Frustrating spins 1/2 on a 10-site fragment of the face-centred cubic lattice

All 10 sites have spin s = 1/2. H = Σ J Sᵢ·Sⱼ over 12 bonds:
J = 1 on 1–2, 2–3, 2–4, 3–6, 4–5, 5–8, 6–7, 7–9, 8–9, 9–10
J = x on 3–4, 7–8
As x rises from 0, bound the first point x* at which the ground state's total spin changes.

Bounds are rounded outwards (lower ones down, upper ones up), and the intercepts and slopes of the states' lines are rounded up. Percentages come from the printed bounds.

Write H = A + xB. For x ≤ 0, Lieb–Mattis applies to the sublattices {1,3,4,7,8,10} and {2,5,6,9}, of spins 6×1/2 = 3 and 4×1/2 = 2, so S = 1. Let E be the lowest energy with S = 1, and F that of the other 5 sectors. Certified diagonalization (<0.1 s) gives, at x = 0:
S | multiplets | energy ≥ | slope ⟨B⟩ ≤
0 | 42 | −3.871 | 0.403
1 | 90 | −4.213 | 0.338
2 | 75 | −3.272 | 0.410
3 | 35 | −1.853 | 0.494
4 | 9 | 0.259 | 0.501
The one sector left out has energy ≥ 2.499.

Split B into solvable pieces:
  S₃·S₄ ≥ −(1/2)×(1/2 + 1) = −0.75; likewise S₇·S₈
So B ≥ −2×0.75 = −1.5. By Weyl, F ≥ −3.871 − 1.5x while E's state at x = 0 gives E ≤ −4.212 + 0.338x, so x* ≥ 0.341/1.838 ≥ 0.185.

E and F are concave, so they lie above their chords and below their states' lines ⟨A⟩ + x⟨B⟩. The spin holds while one of E's lines is under F's chords, and has changed once one of F's lines is under E's chords. A coarse scan first finds the spin changed at x = 1, so start there.
x = 1: E ≥ −4.018 with line −3.933 − 0.084x, and F ≥ −4.435 (S = 0) with line −3.587 − 0.847x.
  −4.212 + 0.338x minus F's chord is −0.341 at 0 and 0.561 at 1, so x* ≥ 1×0.341/0.902 ≥ 0.37.
  −3.587 − 0.847x minus E's chord is 0.626 at 0 and −0.416 at 1, so x* ≤ 1×0.626/1.042 ≤ 0.61.
x = 0.5: E ≥ −4.068 with line −4.18 + 0.226x, and F ≥ −4.049 (S = 0) with line −3.699 − 0.696x.
  [0, 0.5] is safe: at worst, at 0.5, −4.067 < −4.049.
  −4.18 + 0.226x minus F's chord is −0.018 at 0.5 and 0.481 at 1, so x* ≥ 0.5 + 0.5×0.018/0.499 ≥ 0.5180.
  −3.699 − 0.696x minus E's chord is 0.021 at 0.5 and −0.377 at 1, so x* ≤ 0.5 + 0.5×0.021/0.398 ≤ 0.5264.
x = 0.53: E ≥ −4.0613 with line −4.1753 + 0.2153x, and F ≥ −4.0692 (S = 0) with line −3.6947 − 0.7063x.
  −4.1753 + 0.2153x minus F's chord is −0.01865 at 0.5 and 0.008009 at 0.53, so x* ≥ 0.5 + 0.03×0.01865/0.026659 ≥ 0.5209.
  −3.6947 − 0.7063x minus E's chord is 0.02015 at 0.5 and −0.007739 at 0.53, so x* ≤ 0.5 + 0.03×0.02015/0.027889 ≤ 0.5217.

So 0.5209 ≤ x* ≤ 0.5217. The width is 0.15% of the lower end, and Weyl's bound reached 36% of that end. Classical spins start to cant near 0.500. Further diagonalization finds a ground state with S = 0 at x = 0.523, 1, 1.5, 2, 3, 5 and 10.